Lower bounds from smaller clusters, for charges (−3, +4, +3, −3) of masses (10, 1.5, 1, 1)

Four point charges move in continuous three-dimensional space, with H = Σ pᵢ²/2mᵢ + Σᵢ<ⱼ qᵢqⱼ/rᵢⱼ and ħ = 1. Particles 1 to 4 have charges −3, +4, +3, −3 and masses 10, 1.5, 1, 1. E is the bottom of the spectrum, at zero total momentum. Labels such as 12 name groups of particles. Bound E by splitting H.

Bounds are rounded outwards (lower ones down, upper ones up). Gaps, and percentages of them, come from the printed numbers.

If H is split into pieces, E is at least the sum of their ground energies. An attraction −g/r with kinetic energy νk²/2, where the momentum k is conjugate to the separation, has the ground energy −g²/(2ν). An isolated pair has ν = 1/mᵢ + 1/mⱼ:
attracting pairs | g | ν | energy alone
12 | 12 | 23/30 | −93.91
13 | 9 | 1.1 | −36.82
24 | 12 | 5/3 | −43.2
34 | 9 | 2 | −20.25

Drop the repulsions (14, 23) and divide each particle's kinetic energy equally among its attractions. Rounded down, the pairs get ν₁₂ = 0.3833; ν₁₃ = 0.55; ν₂₄ = 5/6; ν₃₄ = 1, so E ≥ −½[144/0.3833 + 81/0.55 + 144/(5/6) + 81/1] ≥ −388.38. Better, particle 1 gives all to 12; 2 gives all to 12; 3 gives 0.6 to 13 and 0.4 to 34; 4 gives 0.8 to 24 and 0.2 to 34. Then ν₁₂ = 23/30; ν₁₃ = ν₃₄ = 0.6; ν₂₄ = 0.8, and E ≥ −½[144/(23/30) + 2 × 81/0.6 + 144/0.8] ≥ −318.92.

At zero total momentum p₁ can be eliminated, and any combination Σcₙpₙ with cⱼ − cᵢ = 1 (and c₁ = 0) is conjugate to the separation of i and j. A semidefinite program picks
k₁₂ = p₂ + 0.16p₃ + 0.37p₄, ν₁₂ = 0.696
k₁₃ = 0.07p₂ + p₃ + 0.23p₄, ν₁₃ = 0.811
k₂₄ = −0.23p₂ + 0.14p₃ + 0.77p₄, ν₂₄ = 1.154
k₃₄ = 0.06p₂ − 0.49p₃ + 0.51p₄, ν₃₄ = 1.019
To three decimals, Σνk² is 0.765p₂² + 1.096p₃² + 1.087p₄² + 0.202p₂·p₃ + 0.195p₂·p₄ + 0.195p₃·p₄, and twice the kinetic energy is 0.767p₂² + 1.1p₃² + 1.1p₄² + 0.2p₂·p₃ + 0.2p₂·p₄ + 0.2p₃·p₄. Unrounded, the latter minus the former is positive semidefinite. So E ≥ −½[144/0.696 + 81/0.811 + 144/1.154 + 81/1.019] ≥ −255.53.

A triple can also keep part of a repulsion. Each takes a positive part of the kinetic form, which fixes its three ν (rounded here, with their shares of the isolated values; the rest of each is spent in triples that lack that pair). Its energy is at least inf (hφ)/φ for its Hamiltonian h and any φ > 0 (Barta). Here log φ is a polynomial of 255 terms in compactified distances, and Bernstein expansions verify the infimum. With optimized shares:
123: potential −6/r₁₂ − 8.73/r₁₃ + 8.04/r₂₃, with ν₁₂ = 0.3714 (48%), ν₁₃ = 0.7678 (70%), ν₂₃ = 0.7070 (42%). Its pair 13 alone would have −49.63, and the triple is above −50.175.
124: potential −6/r₁₂ − 8.64/r₂₄ + 8.73/r₁₄, with ν₁₂ = 0.3946 (51%), ν₂₄ = 0.8108 (49%), ν₁₄ = 0.1497 (14%). Its pair 24 alone would have −46.03, and the triple is above −46.449.
134: potential −0.27/r₁₃ − 0.54/r₃₄ + 0.27/r₁₄, with ν₁₃ = 0.05970 (5.4%), ν₃₄ = 0.10647 (5.3%), ν₁₄ = 0.00870 (0.79%). Its pair 34 alone would have −1.369, and the triple is above −1.478.
234: potential −3.36/r₂₄ − 8.46/r₃₄ + 3.96/r₂₃, with ν₂₄ = 0.6685 (40%), ν₃₄ = 1.6499 (82%), ν₂₃ = 0.2454 (15%). Its pair 34 alone would have −21.69, and the triple is above −21.986.
So E ≥ −50.175 − 46.449 − 1.478 − 21.986 ≥ −120.09.

From above, the separately calculated fragments 12 + 34 give E ≤ −114.16, which 200 correlated Gaussians don't improve. Relative to that energy:
pieces | E ≥ | gap | seconds
pairs, equal shares | −388.38 | 240% | –
pairs, tuned shares | −318.92 | 179% | –
pairs, mixed momenta | −255.53 | 124% | 0.02
triples | −120.09 | 5.2% | 88
Thus −120.09 ≤ E ≤ −114.16, from the row for triples. Triples close 96% of the gap that pairs leave.

The rest is uncertified. The triples' own trial energies add up to −118.84, so up to about 21% of their gap comes from bounding them, and the rest from the splitting. With the repulsions dropped, the best triples would give about −248. The last column is the loss, relative to |E|, of the best splitting without that triple and its copies.
triple | loss without it
123 | 25%
124 | 34%
134 | under 0.5%
234 | 13%